Lowest energy at 4 flux quanta per cell in a rectangular lattice with plane group p2mg

A spinless charge in the infinite plane has H = (−i∇ − A)² + V, with

V = −0.4 C₁ + 0.4 C₂
C₁ = cos y
C₂ = sin x sin 2y

The coordinates are the phases bᵢ·r of the cell's reciprocal basis, so ∇² = ∂x² + 0.75∂y², with energies in units of ħ²b₁²/2m. Reciprocal vectors G = (h, j) have integer entries, and |G|² = h² + 0.75j². Lengths are in units of 1/b₁. The field B = curl A is uniform, and B times the cell's area is 2π × 4. Bound the bottom E₀ of the spectrum.

Bounds are rounded outwards (lower ones down, upper ones up) unless marked ≈, and the factors exp(−X/2) and √(1 − exp(−X)) below are rounded up. Percentages come from the printed numbers.

The cell's area is 4π²/√0.75, so B ≈ 0.5513289, and without V the Landau levels are (2n + 1)B. Term by term V ≥ −(0.4×1 + 0.4×1) = −0.8, and subdividing the cell proves V ≥ v = −0.705. Hence E₀ ≥ B + v ≥ −0.154. By the diamagnetic inequality, E₀ is also at least its value with no field, which plane waves put above −0.107. To mix the two, let K = (−i∇ − A)² ≥ B and write H = 0.8K + (0.2K + V). The bracket is at least the bottom of −0.2∇² + V, which plane waves put above −0.292. So E₀ ≥ 0.8B − 0.292 ≥ 0.149, better than either.

Let P project on the lowest Landau level. It turns a wave exp(iG·r) into exp(−X/2) times a unitary, with X = |G|²/2B. These are the waves of V and V²:

wave | G² | sum of coefficients' sizes ≤ | X | exp(−X/2) ≤
C₁ | 0.75 | 1 | 0.680 | 0.712
C₂ | 4 | 1 | 3.628 | 0.164
C₃ = sin x sin y | 1.75 | 1 | 1.587 | 0.453
C₄ = cos 2y | 3 | 1 | 2.72 | 0.257
C₅ = cos 2x | 4 | 1 | 3.628 | 0.164
C₆ = sin x sin 3y | 7.75 | 1 | 7.03 | 0.030
C₇ = cos 4y | 12 | 1 | 10.9 | 0.005
C₈ = cos 2x cos 4y | 16 | 1 | 14.5 | 0.001

So ‖PVP‖ ≤ 0.4×0.712 + 0.4×0.164 = 0.3504. Each wave leaks out of the level with amplitude √(1 − exp(−X)), so the squared coupling to higher levels is at most (0.4×0.703 + 0.4×0.987)² ≤ 0.457. It's also at most ‖PV²P‖, and
V² = 0.12 − 0.16 C₃ + 0.08 C₄ − 0.04 C₅ − 0.16 C₆ − 0.04 C₇ + 0.04 C₈
makes that at most 0.12 + 0.16×0.453 + 0.08×0.257 + 0.04×0.164 + 0.16×0.03 + 0.04×0.005 + 0.04×0.001 ≤ 0.225. The two blocks of H are at least B − 0.3504 ≥ 0.2009 and 3B + v ≥ 0.9489. The 2×2 matrix with that diagonal and squared coupling 0.225 gives E₀ ≥ −0.030, which is no improvement. From above, the level's Gaussian state damps each wave by exp(−X). Centred at (0, 0)π, where C₁ ≈ 1.00 and C₂ ≈ 0, it gives E₀ ≤ 0.349.

The unitaries for (1, 0) and (0, 1) commute up to exp(±2πi × 1/4), so they reduce to 4×4 clock and shift matrices, times phases exp(iθ₁) and exp(iθ₂). Now let P keep N levels. At each θ, Ritz's method gives an upper bound. Any E < (2N + 1)B + v is a lower one if no eigenvalue falls below it on subtracting [PV²P − (PVP)²]/[(2N + 1)B + v − E] (Schur). The best state's energy is stationary in θ, so a grid of half-spacing δ misses it by at most ½Σ|V(G)|(|h| + |j|)²δ² ≈ 2.00δ², an allowance that the lower bounds include.

N | (2N + 1)B + v | E₀ ≥ | E₀ ≤ | width/(B − E₀) | allowance for θ | time
1 | 0.95 | 0.168 | 0.260 | 29% | 0.00042 | 0.7 s
2 | 2.05 | 0.221 | 0.255 | 11% | 0.00042 | 0.7 s
4 | 4.26 | 0.2347 | 0.2397 | 1.6% | 4.7×10⁻⁵ | 3.0 s
8 | 8.67 | 0.23634 | 0.23664 | 0.095% | 4.7×10⁻⁵ | 3.4 s
20 | 21.90 | 0.236382 | 0.236430 | 0.015% | 4.7×10⁻⁵ | 16 s

So 0.236382 ≤ E₀ ≤ 0.236430, and the lattice lowers the energy by between 0.314898 and 0.314947. The lowest level's upper bound alone finds 93% of the proved 0.314898. At other fields:

flux quanta | B | E₀ | B − E₀
0 | 0 | [−0.107, −0.106] | [0.106, 0.107]
2 | 0.2757 | [0.030, 0.031] | [0.244, 0.246]
4 | 0.5513289 | [0.236382, 0.236430] | [0.314898, 0.314947]
8 | 1.1027 | [0.706, 0.708] | [0.394, 0.397]